Stretching zero-point energy of trichloroborane

Consider the 3 bonds of trichloroborane (SMILES ClB(Cl)Cl), leaving out all other motion: 1, 2 and 3 are B–Cl (1.746 Å, a = 1.65 Å⁻¹). With Δrᵢ a bond's extension and aᵢ its Morse parameter, let xᵢ = aᵢΔrᵢ ∈ ℝ, pᵢ = −i∂/∂xᵢ and yᵢ = 1 − exp(−xᵢ). Wilson's kinetic matrix and B3LYP/def2-TZVPP force constants, rounded and without couplings under 0.4%, give symmetric matrices g and f. In cm⁻¹, H = p·gp + y·fy, with

p·gp = 5.481(p₁² + p₂² + p₃²) − 4.169(p₁p₂ + p₁p₃ + p₂p₃),
y·fy = 33910(y₁² + y₂² + y₃²) + 7877(y₁y₂ + y₁y₃ + y₂y₃).

Bound its lowest eigenvalue E. All claims are about this model, not about experiment.

Bounds, including any figure marked "at least" or "at most", are rounded outwards (lower ones down, upper ones up); within lower bounds, ε and d·η/2 are rounded up, and the bonds' energies down. The percentages below come from the printed numbers.

Uncoupled, each bond would be a Morse oscillator with energy √(gᵢᵢfᵢᵢ) − gᵢᵢ/4, in all 3·429.745 = 1289.235. Since |2gᵢⱼpᵢpⱼ| ≤ ε(gᵢᵢpᵢ² + gⱼⱼpⱼ²) for ε = |gᵢⱼ|/√(gᵢᵢgⱼⱼ), and likewise for f, paying for the cross terms leaves the shares (0.238, 0.238, 0.238) of the gᵢᵢ and (0.766, 0.766, 0.766) of the fᵢᵢ. So E ≥ 3·183.74 = 551.22, and with one quantum in bond 1 the next level is at least 916.77.

Completing a square with any vector field F(x) gives p·gp ≥ div F − F·g⁻¹F. Take F = N(y − η) for a matrix N with diagonal d, so that div F = Σdᵢ(1 − yᵢ), and put η = f⁻¹d/2. What remains is a quadratic form, and

E ≥ tr N − d·η/2 whenever f − Nᵀg⁻¹N ⪰ 0.

For N = diag(234.1, 234.1, 234.1) that matrix has the pivots 15200, 11400, 49.6, and E ≥ 702.3 − 0.99. The choice N = √(gf) makes the matrix vanish. Its trace is half the sum of the harmonic frequencies 468.3, 952.4, 952.4, which before their rounding is at least 1186.51. It has d = (395.50, 395.50, 395.50) and η = (0.00473, 0.00473, 0.00473), whose unrounded values give d·η/2 ≤ 2.81. A rounded version that passes the test exactly is N = [395.5, −80.68, −80.68; −80.68, 395.5, −80.68; −80.68, −80.68, 395.5], which gives 1183.69.

From above, take the product of exp(−bᵢ(1 − mᵢ)xᵢ + bᵢyᵢ), with b = (78.66, 78.66, 78.66) and means ⟨y⟩ = m = (0.00516, 0.00516, 0.00516). Its energy is 643.37 (kinetic) + 643.31 (variances) + 3.34 (m·fm). Ritz's method multiplies it by polynomials in y. Each distance below is to the best opposite bound, 1183.70 or 1184.00, relative to the anharmonic correction 2.81.

method | bound | distance | time
N diagonal | ≥ 701.31 | 17200% | 20 ms
N full (9 entries) | ≥ 1183.70 | 11% | 4 ms
degree 0 (1 function) | ≤ 1290.1 | 3790% | 20 ms
degree 2 (10 functions) | ≤ 1201.3 | 626% | 20 ms
degree 4 (35 functions) | ≤ 1187.4 | 132% | 20 ms
degree 6 (84 functions) | ≤ 1184.8 | 39% | 30 ms
degree 8 (165 functions) | ≤ 1184.16 | 16% | 40 ms
degree 12 (455 functions) | ≤ 1184.01 | 11% | 40 ms
degree 16 (969 functions) | ≤ 1184.00 | 11% | 50 ms

Temple's inequality cannot start, since 916.77 is 267 below the trial energy. So 1183.70 ≤ E ≤ 1184.00 for trichloroborane, and the uncoupled value is too high by at least 100.

Relative to the diagonal, bonds 1 and 2 are coupled by −0.380 in g and 0.116 in f, and their y's have correlation −0.274 in the Ritz state. Ignoring it in every pair costs at most 490 from below (N diagonal) and at most 110 from above (a product).

Gaps and ratios use the printed bounds unless stated. Intermediate decimals and uncertified values are each rounded from full precision. The final lower bound is that of the full N, kept to eight decimals. The rounded N that is printed proves less.